Is there a bond in the 16uφ state of CH⁶⁺?

An electron in ℝ³ has H = −½Δ − 6/r_A − 1/r_B in atomic units, with A and B fixed R apart. In ξ = (r_A+r_B)/R and η = (r_B−r_A)/R, the level that becomes 16u in the united atom, 16uφ, has axial angular momentum m = 3, no node in ξ and 12 nodes in η. With its energy E(R), does W = E + 6/R have a well, or dip under its limit at infinite R?

Bounds are rounded outwards (lower ones down, upper ones up), with the well's depth rounded down and distances after "good to" up. The percentage comes from the printed numbers.

The levels 4fφ, 5gφ, … differ only in η nodes and never cross. At large R the first 12 go to A's n = 4 to 15, so 16uφ ends at −9/128 on A, with n = 16 and parabolic numbers n₁ = 0, n₂ = 12. There W ≈ −9/128 + 5/R − 48/R² − 6496/(3R³) (uncertified), which repels at long range through the charges 1 and 5 of the fragments.

With E = −2p²/R², 2r_Ar_B(H−E) is the sum of X = −∂(ξ²−1)∂ + 9/(ξ²−1) + p²(ξ²−1) − 7Rξ on ξ > 1 and Y = −∂(1−η²)∂ + 9/(1−η²) + p²(1−η²) − 5Rη on |η| < 1. X's lowest eigenvalue α and Y's 13th β grow with p and cancel at the level, so 16uφ lies above a trial energy exactly when α + β > 0 there. On Laguerre and Legendre series, X and Y are diagonal plus a sum of squares. Dropping the squares beyond a cut gives exact floors under α and β, and zeroing the coefficients beyond it gives ceilings.
An uncertified scan of the curve suggests three distances, and their energies the trial value W = −0.03203, where p² = 3R + 0.016015R²:
R = 95, p² ≈ 429.54: α ≥ −571.36 and β ≥ 571.39, so α + β ≥ 0.03.
R = 100, p² ≈ 460.15: α ≤ −601.68 and β ≤ 601.65, so α + β ≤ −0.03.
R = 105, p² ≈ 491.57: α ≥ −632.0 and β ≥ 632.2, so α + β ≥ 0.2.
So W is under −0.03203 at 100 but above it at 95 and 105, and has a minimum between. Shorter cuts at N Laguerre and L Legendre terms show how many that takes:
N | L | W(95) ≥ | W(100) ≤ | W(105) ≥ | well? | time
3 | 29 | −0.035919 | −0.031854 | −0.051319 | undecided | 30 ms
4 | 32 | −0.032150 | −0.032020 | −0.032517 | undecided | 30 ms
4 | 35 | −0.032093 | −0.032037 | −0.032034 | undecided | 30 ms
5 | 35 | −0.032024 | −0.032040 | −0.031976 | yes | 30 ms
5 | 38 | −0.032022 | −0.032040 | −0.031966 | yes | 30 ms
6 | 38 | −0.032021 | −0.032040 | −0.031964 | yes | 40 ms

Closer triples narrow it. W(98) is at least 1.5×10⁻⁶ under W(97) and 5.5×10⁻⁶ under W(99). W(97.6) is at least 2.9×10⁻⁷ under W(97.4) and 2.6×10⁻⁸ under W(97.8). W(97.68) is at least 2.0×10⁻⁹ under W(97.66) and 1.1×10⁻⁹ under W(97.7). So a minimum lies within 0.02 of 97.68, where W ≤ −0.032057.

Here are more enclosures along 16uφ. The kinetic energy T, and W's slope, which the virial theorem gives as −(W+T)/R from unrounded values, are uncertified.
R | E | W + 9/128 | T | slope
59 | [−0.1079, −0.1078] | [0.0641, 0.0643] | 0.108 | −0.0017
78 | [−0.10365, −0.10364] | [0.04358, 0.04360] | 0.0736 | −0.00060
98 | [−0.09329, −0.09328] | [0.03824, 0.03826] | 0.0318 | 2.4×10⁻⁶
106 | [−0.08856, −0.08855] | [0.03835, 0.03837] | 0.0314 | 4.9×10⁻⁶
120 | [−0.08411, −0.08410] | [0.03620, 0.03622] | 0.0605 | −0.00022
160 | [−0.07918, −0.07917] | [0.02863, 0.02865] | 0.0666 | −0.00016

To cover the gaps between these points, note that the product RE falls as R grows, with slope −T. So a floor under E at R keeps W ≥ −0.03215 inwards as far as (RE + 6)/(−0.03215):
E(106) ≥ −0.08856 gives RW ≥ −3.38736, good to 105.37.
E(105.37) ≥ −0.08891 gives RW ≥ −3.3684467, good to 104.78.
E(104.78) ≥ −0.08923 gives RW ≥ −3.3495194, good to 104.19.
E(104.19) ≥ −0.08957 gives RW ≥ −3.3322983, good to 103.65.
E(103.65) ≥ −0.08987 gives RW ≥ −3.3150255, good to 103.12.
E(103.12) ≥ −0.09018 gives RW ≥ −3.2993616, good to 102.63.
E(102.63) ≥ −0.09047 gives RW ≥ −3.2849361, good to 102.18.
E(102.18) ≥ −0.09073 gives RW ≥ −3.2707914, good to 101.74.
E(101.74) ≥ −0.09099 gives RW ≥ −3.2573226, good to 101.32.
E(101.32) ≥ −0.09124 gives RW ≥ −3.2444368, good to 100.92.
In all, 44 steps reach 0, the shortest 0.27 long at R = 97.6. W ≥ −0.032075 takes 118 steps (2.7 s). W ≥ −0.03206 takes 329 steps (7.5 s).

So the least W for R ≤ 106 is in [−0.03206, −0.032057], a gap of 3.0% of the depth 0.000101 that comes next. Leaving the well outwards costs at least 0.000101 hartree, as W(106) ≥ −0.031956. Its bottom is at least 0.038 above −9/128, so this well is only metastable.